Exactly solvable pieces for the SU(3) Heisenberg model on the bilayer honeycomb lattice, J = (1, 1/4)

SU(3) spins, each with three colours, sit on the infinite bilayer honeycomb lattice. Its 2D cell has four sites (A1 to A4), and A2(−1,0) is A2 shifted by (−1,0) cells. Each cell's eight bonds form two symmetry classes:
class 1, J₁ = 1: A1–A2, A1–A2(−1,0), A1–A2(0,−1), A3–A4, A3–A4(1,0), A3–A4(0,1) (in a layer, making separate nets)
class 2, J₂ = 1/4: A1–A4, A2–A3 (rungs, making dimers)
H = Σ J Pᵢⱼ counts each bond once, and Pᵢⱼ swaps two sites' colours. Bound the ground-state energy per site, e.

Decimal bounds are rounded outwards (lower ones down, upper ones up). Gaps and percentages come from the printed numbers.

Let pₖ be the mean of ⟨P⟩ over class k. The classes have 3/2 and 1/2 bonds per site, so e = (3/2)p₁ + (1/8)p₂. An operator inequality on a small piece, averaged over its symmetry copies, constrains p₁ and p₂ in any state. Minimizing e under such constraints gives a lower bound. A piece's sites are numbered as listed. The sum C of all swaps within a set equals Σ (column − row) over the boxes of its Young diagram, which has at most three rows, and subsets' diagrams combine by the Littlewood–Richardson rule. Diagrams are given by row lengths, in the order of the C terms.

Single bonds allow −1 ≤ p₁, p₂ ≤ 1, so e ≥ −13/8, with the optimum p = (−1, −1).

Stars.
(a) On the three-arm star {A1, A2, A2(−1,0), A2(0,−1)}, P₁₂+P₁₃+P₁₄ = C(1…4) − C(2…4) has minimum −2, at [2,1,1] [2,1] (C = −2, 0), and next −1, at [3,1] [3] (C = 2, 3). Its three bonds of class 1 give 3p₁ ≥ −2, which the last optimum's −3 violates.
(b) On the four-arm star {A1, A2, A4, A2(−1,0), A2(0,−1)}, P₁₂+P₁₃+P₁₄+P₁₅ = C(1…5) − C(2…5) has minimum −2, at [2,2,1] [2,2] (C = −2, 0) and [3,1,1] [3,1] (C = 0, 2), and next −1, at [4,1] [4] (C = 5, 6). Its bonds 1–2, 1–4, 1–5 (class 1) and 1–3 (class 2) give 3p₁ + p₂ ≥ −2, which the last optimum's −4 violates.
By (a) and (b), e = (3/8)(3p₁) + (1/8)(3p₁ + p₂) ≥ −3/4 − 1/4 = −1, now at p = (−2/3, 0).

Complete multipartite pieces.
(c) On the square {A1, A3, A2, A4} (opposite corners first), P₁₃+P₁₄+P₂₃+P₂₄ = C(1…4) − C(3,4) − C(1,2) has minimum −2, at [2,1,1] [2] [1,1] (C = −2, 1, −1) and [2,2] [2] [2] (C = 0, 1, 1), up to swapping like groups of sites, and next 0, for example at [2,1,1] [1,1] [1,1] (C = −2, −1, −1). Its bonds 1–3, 2–4 (class 1) and 1–4, 2–3 (class 2) give 2p₁ + 2p₂ ≥ −2, which the last optimum's −4/3 satisfies.
They gain nothing, as p = (−2/3, 0) still satisfies the one inequality kept for these pieces.

Trial states give upper bounds.
A group of n sites, antisymmetrized in n colours, has P = −1 inside. Between groups of n and m sites with s colours in common, ⟨P⟩ = s/(nm).
Colour {A1, A2(0,−1)} with 1,2, {A2, A1(0,1)} with 1,3, {A3, A4(0,1)} with 2,3, {A4, A3(0,−1)} with 1,3, {A2(0,1), A1(0,2)} with 2,3 and {A3(0,1), A4(0,2)} with 1,2, and repeat by (1,0) and (1,−3). Then p₁ = (6 × (−1) + 12 × 1/4)/18 = −1/6 and p₂ = 1/4, so e ≤ −7/32 = −0.21875.
Colour {A1, A1(0,−1), A2(0,−1)} with 1,2,3, {A2, A1(0,1), A2(0,1)} with 1,2,3, {A3, A3(1,0), A4(1,0)} with 1,2,3 and {A4, A3(−1,0), A4(−1,0)} with 1,2,3, and repeat by (1,1) and (1,−2). Then p₁ = (8 × (−1) + 10 × 1/3)/18 = −7/27 and p₂ = 1/3, so e ≤ −25/72 < −0.3472.
Random colours have e = 13/24, and the second state gains 8/9 on that.

Each row keeps the pieces above it, except in the last column. Gaps run from the exact fractions above to the −25/72 of the second state, relative to that gain.
pieces added | inequalities kept for these pieces (the strongest for each left side) | e ≥ | gap | e ≥ from these and single bonds
single bonds | 4 | −1.6250 | 144% | −1.6250
stars | 4 | −1.0000 | 73% | −1.0000
complete multipartite pieces | 1 | −1.0000 | 73% | −1.5000
The last column also rests on:
  for complete multipartite pieces, e = (11/8)p₁ + (1/16)(2p₁ + 2p₂) ≥ −11/8 − 1/8 = −3/2
Of the inequalities kept in all rows together, two aren't printed above, as no bound in the table needs them.

So −1.0000 ≤ e ≤ −0.3472. The second state leaves slack 11/9 in (a) and 14/9 in (b). Multiplied by 3/8 and 1/8, that is 70% and 30% of the gap of 47/72. With e ≤ −25/72, the inequalities above force −0.667 ≤ p₁ ≤ −0.161; p₂ ≥ −0.839. Separable pairs have p₁ ≥ 0, so there are entangled bonds in class 1.

Varying J₂ alone needs no new inequality. The bound is then a broken line:
J₂ | optimal p | e ≥
0 to 1 | (−2/3, 0) | −1
1 to 2 | (−1/2, −1/2) | −3/4 − (1/4)J₂